The first gap of a non-separable three-dimensional optical lattice, without searching the zone

An atom in the infinite continuum has H = −(∂x² + 1.5∂y² + ∂z²) + V, of period 2π in each coordinate, with

V = −2.5 C₁ − 3 C₂ − 1.5 C₃ − C₄ + 2 C₅
C₁ = cos x
C₂ = cos y
C₃ = cos z
C₄ = cos x cos z
C₅ = cos x cos 2y

All quantities are dimensionless, and Eₙ(k) is the nth Bloch level. Bound Δ = min E₂(k) − max E₁(k).

Bounds are rounded outwards (lower ones down, upper ones up). Percentages and bounds on Δ come from the printed numbers.

First compare with separable potentials. For factors in [−1, 1], a product falls short of 1 by at most the sum of their shortfalls, and is at most the mean of their squares. Both bounds are exact at the origin:

−1 + cos x + cos z ≤ C₄ ≤ 1/2 + (1/4) cos 2x + (1/4) cos 2z
−1 + cos x + cos 2y ≤ C₅ ≤ 1/2 + (1/4) cos 2x + (1/4) cos 4y
V ≥ V₋ = −2.5 − 0.5 cos x − 0.25 cos 2x − 3 cos y + 2 cos 2y − 1.5 cos z − 0.25 cos 2z
V ≤ V₊ = 2 − 3.5 cos x + 0.5 cos 2x − 3 cos y + 0.5 cos 4y − 2.5 cos z

Their bands are sums of one-dimensional bands, whose edges are periodic or antiperiodic levels. Leaving out the constants:

axis | V₋: band 1 starts above | V₋: band 2 starts above | V₊: band 1 ends below
x | −0.141 | 0.487 | −2.041
y | −1.272 | −0.006 | −1.595
z | −0.781 | 0.709 | −1.447

So E₁ ≤ 2 − 2.041 − 1.595 − 1.447 = −3.083 and, exciting along x, E₂ ≥ −2.5 + 0.487 − 1.272 − 0.781 = −4.066. These bounds overlap, so they don't decide whether there is a gap.

Next put walls at x, y, z = ±π. Every Bloch state is allowed by free (Neumann) walls, and every state within hard (Dirichlet) walls obeys any Bloch condition. So at all k, E₂ is at least the second free level N₂, and E₁ at most the first hard level D₁. The box's states separate by parity. Term by term V ≥ −(2.5×1 + 3×1 + 1.5×1 + 1×1 + 2×1) = −10, and subdividing the cell proves V ≥ v = −7.57.

The factor cosⁿ(x/2) vanishes on the walls, and has ⟨−∂x²⟩ = n²/(8n − 4) and ⟨cos hx⟩ = n!²/[(n − h)!(n + h)!]. The product with n = 4, 2 and 3 has kinetic energy 4/7 + 1/2 + 9/20, and ⟨C₁⟩ = 4/5, ⟨C₂⟩ = 2/3, ⟨C₃⟩ = 3/4, ⟨C₄⟩ = 3/5 and ⟨C₅⟩ = 2/15. So D₁ ≤ −3.936.

N₂ is the least of the second all-even free level and the other parities' lowest ones.

In large bases of sines and cosines, Ritz's method and a Schur complement, with V ≥ −7.57 on the omitted functions, give:

walls | first function | its energy | lowest level | second level
free | 1 | 0 | [−4.037, −4.036] | [−1.000, −0.999]
free | sin(z/2) | 1 | [−2.237, −2.236] | –
free | sin(y/2) | 1.875 | [−2.56913, −2.56912] | –
free | sin(x/2) | 1.5 | [−1.945, −1.944] | –
free | sin(y/2) sin(z/2) | 2.875 | [−0.748, −0.747] | –
free | sin(x/2) sin(z/2) | 2.25 | [−0.468, −0.467] | –
free | sin(x/2) sin(y/2) | 3.375 | [0.022, 0.023] | –
free | sin(x/2) sin(y/2) sin(z/2) | 4.125 | [1.628, 1.629] | –
hard | cos(x/2) cos(y/2) cos(z/2) | −2.875 | [−4.01278, −4.01277] | –

So N₂ ≥ −2.56913, from the sin(y/2) level, D₁ ≤ −4.01277, and Δ ≥ 1.44364. Conversely, E₂ ≤ −2.56912 at k = (0, 1/2, 0) and E₁ ≥ −4.01278 at (1/2, 1/2, 1/2), so Δ ≤ 1.44366. Reflected in the walls, a box's states are Bloch states, and here the walls lose nothing within the precision. Smaller bases, with at least one function for each level, fall short of that upper bound on Δ as follows.

kinetic energy up to | free functions | N₂ ≥ | D₁ ≤ | Δ ≥ | relative shortfall | time
1 | 10 | −6.93 | −2.87 | −4.06 | 381% | 82 ms
2.5 | 28 | −5.80 | −2.87 | −2.93 | 303% | 0.3 s
5 | 65 | −4.33 | −3.89 | −0.44 | 130% | 79 ms
10 | 158 | −2.601 | −3.985 | 1.384 | 4.1% | 0.1 s
20 | 400 | −2.5711 | −4.0116 | 1.4405 | 0.22% | 0.2 s
40 | 1050 | −2.56913 | −4.01276 | 1.44363 | 0.0021% | 0.5 s

Moving one pair of walls to 0 and 2π gives N₂ ≥ −4.035 and D₁ ≤ −1.923 for x; N₂ ≥ −4.019 and D₁ ≤ −2.565 for y; N₂ ≥ −4.033 and D₁ ≤ −2.213 for z. Each of these fails to separate the bands.